Beyond T2 with three-electron density matrices: methylborane (CH₃BH₂), (6e, 7o)

The model geometry is Cs, with these bond lengths in Å: B–C 1.56; B–H1, B–H2 1.21; C–H3 1.11; C–H4, C–H5 1.10. Angles: H3–C–B 104°, H4–C–B 115°, H1–B–C 121°. Dihedrals: H3–C–B–H1 88°, H4–C–B–H1 −27°, H5–C–B–H1 −157°. H is the Coulomb Hamiltonian of 6 electrons in the 7 natural orbitals of a ¹A′ CASSCF/cc-pVDZ solution, with 5 inner orbitals (4 a′, 1 a″) kept full. This finite model is defined by its integrals in double precision, and its lower bounds say nothing about the continuum.

Orbitals (Cs labels; main atomic weights; outer means beyond the valence shells):
1 (a′): σ(C–H4, C–H5); H4/H5 1s 42%, C 2p 28%
2 (a″): σ(C–H4, C–H5); C 2p 55%, H4/H5 1s 45%
3 (a′): σ(C–H3); C 2p 52%, H3 1s 40%
4 (a′): σ*(C–H); H4/H5 1s 44%, C 2s 30%
5 (a′): σ*(C–H3); H3 1s 46%, C 2p 41%
6 (a″): σ*(C–H4, C–H5); H4/H5 1s 52%, C 2p 40%
7 (a′): outer

The determinant Φ with occupations |2220000⟩ lies at −65.4458 hartree. E is H's lowest singlet eigenvalue, in millihartree (mEh) from there, and −E will be called the correlation energy. How much of the gap that the two-electron conditions leave do the four three-electron conditions close, and which of them matter?

Energy bounds are rounded outwards (lower ones down, upper ones up). The gaps and percentages that follow come from the printed numbers.

⟨H⟩ is linear in the one- and two-electron density matrices (the moments), so its minimum under conditions that every state obeys is a lower bound, here certified in interval arithmetic. The minimizing moments are called the optimum. With annihilators a, occupations n = a†a and their total N, ⟨B†B⟩ ≥ 0 for any linear combination B of monomials aa (D), a†a† (Q) or a†a (G). For aaa (T1) or a†aa (T2), the three-electron terms cancel in ⟨B†B + BB†⟩ ≥ 0. The moments are spin-invariant, and obey the sum rules ⟨X(N − 6)⟩ = ⟨XS_z⟩ = 0 for X = 1 or a†a.

Full CI (260 ¹A′ functions) gives a state Ψ with the leading weights |2220000⟩ 0.967, |1121010⟩ 0.0065, |2200200⟩ 0.0062, |2020020⟩ 0.0040, |0222000⟩ 0.0029, |2200002⟩ 0.0025. Ψ proves E ≤ −64.6639 and is numerically exact, so a lower bound's gap to that is its own slack. With two-electron moments alone:
conditions | E ≥ | gap | gap over −E | seconds
DQG | −70.11 | 5.4461 | 8.4% | 0.2
DQG+T1 | −65.963 | 1.2991 | 2.0% | 0.4
DQG+T1+T2 | −64.7647 | 0.1008 | 0.16% | 2.5

T1 and T2 each ask only that a sum of two squares be positive. With three-electron moments as further unknowns, each square can be held positive alone: ⟨B†B⟩ ≥ 0 for B of type aaa (D3) and a†a†a† (Q3), which add up to T1, and a†aa (E3) and a†a†a (F3), which add up to T2. The sum rules, now also with X = a†a†aa, tie the 20 electron triples to the 15 pairs. The unknowns grow from 365 to 3,903, and the new conditions are matrices of these sizes, by spatial symmetry.
operators | a′ | a″
D3, Q3, spin 1/2 | 60 | 52
D3, Q3, spin 3/2 | 15 | 20
E3, F3, spin 1/2 | 185 | 158
E3, F3, spin 3/2 | 75 | 72

Each line below adds some of them to DQG+T1+T2. An eigenvalue is the least value of a condition's mean square over B with coefficients of norm 1, and the last column has those below −10⁻⁵ of the conditions left out, at the optimum found. That optimum is uncertified. Its three-electron moments do not enter ⟨H⟩ and need not be unique, so one violated inequality can sometimes be mended at no cost, even where the whole condition cannot.
added | E ≥ | gap over −E | share of the DQG+T1+T2 gap closed | seconds | eigenvalues
D3 and Q3 | −64.7641 | 0.15% | 0.6% | 59 | E3 −0.00050, F3 −0.00051
E3 | −64.6801 | 0.025% | 84% | 56 | Q3 −0.00004, F3 −0.00009
F3 | −64.6980 | 0.053% | 66% | 58 | D3 −0.00028, E3 −0.00050
E3 and F3 | −64.6678 | 0.0060% | 96% | 70 | –
all four | −64.6676 | 0.0057% | 96% | 69 | –

With D3 and Q3, the optimum violates F3, for example on orbitals 1, 2 [σ(C–H4, C–H5)] and 4 [σ*(C–H)]. Take B₁ = a†₂↑a†₄↑a₁↓ and B₂ = a†₁↑a†₂↑a₄↓.
rounded mean of | Ψ | optimum
B₁†B₁ = n₁↓(1−n₂↑)(1−n₄↑) = n₁↓ − n₁↓n₂↑ − n₁↓n₄↑ + n₁↓n₂↑n₄↑ | 0.005894 | 0.005975
B₂†B₂ = (1−n₁↑)(1−n₂↑)n₄↓ | 0.000090 | 0.000038
B₁†B₂ = (1−n₂↑)a†₁↑a†₁↓a₄↓a₄↑ | −0.000683 | −0.000543
In the last column the cross term's size exceeds the Cauchy–Schwarz limit √(0.005975×0.000038) = 0.000476. For B = B₁ + 9B₂, ⟨B†B⟩ = 0.005975 + 81×0.000038 − 18×0.000543 = −0.000721, against 0.000890 in Ψ. T2 lets this pass, because the optimum's ⟨BB†⟩ is about 78, which makes up for it. Imposing this 2×2 block alone gains next to nothing.

With F3, the optimum violates E3, for example on orbitals 2 [σ(C–H4, C–H5)], 3 [σ(C–H3)], 6 [σ*(C–H4, C–H5)] and 7 [outer]. Take B₁ = a†₆↓a₃↑a₂↑ and B₂ = a†₆↓a₇↑a₆↑.
rounded mean of | Ψ | optimum
B₁†B₁ = n₂↑n₃↑(1−n₆↓) = n₂↑n₃↑ − n₂↑n₃↑n₆↓ | 0.97272 | 0.97269
B₂†B₂ = n₆↑(1−n₆↓)n₇↑ | 0.00033 | 0.00025
B₁†B₂ = (1−n₆↓)a†₂↑a†₃↑a₇↑a₆↑ | 0.01725 | 0.01726
In the last column the cross term's size exceeds the Cauchy–Schwarz limit √(0.97269×0.00025) = 0.01559. For B = B₁ − 45B₂, ⟨B†B⟩ = 0.97269 + 2025×0.00025 − 90×0.01726 = −0.07446, against 0.08847 in Ψ. T2 lets this pass, because the optimum's ⟨BB†⟩ is about 9.8, which makes up for it. Imposing this 2×2 block alone gains next to nothing.

The optima can be compared with Ψ. In this selection, n with no arrow counts both spins, and S is an orbital's spin.
rounded mean of | Ψ | all four | DQG+T1+T2 | DQG
n₁ | 1.982 | 1.982 | 1.981 | 1.979
n₂ | 1.978 | 1.978 | 1.978 | 1.974
n₃ | 1.973 | 1.973 | 1.972 | 1.971
n₄ | 0.021 | 0.021 | 0.021 | 0.022
n₅, n₆ | 0.020 | 0.020 | 0.020 | 0.022
n₇ | 0.008 | 0.008 | 0.008 | 0.009
a†₅↑a†₅↓a₃↓a₃↑ | −0.079 | −0.079 | −0.079 | −0.083
a†₆↑a†₆↓a₂↓a₂↑ | −0.064 | −0.064 | −0.064 | −0.068
a†₄↑a†₄↓a₁↓a₁↑ | −0.055 | −0.055 | −0.055 | −0.063
S₁·S₂ | −0.005 | −0.005 | −0.005 | −0.004
S₄·S₆ | −0.004 | −0.004 | −0.005 | −0.005

So −64.6676 ≤ E ≤ −64.6639. The three-electron conditions divide the gap by about 0.1008/0.0037 = 27, for 28 times the run time.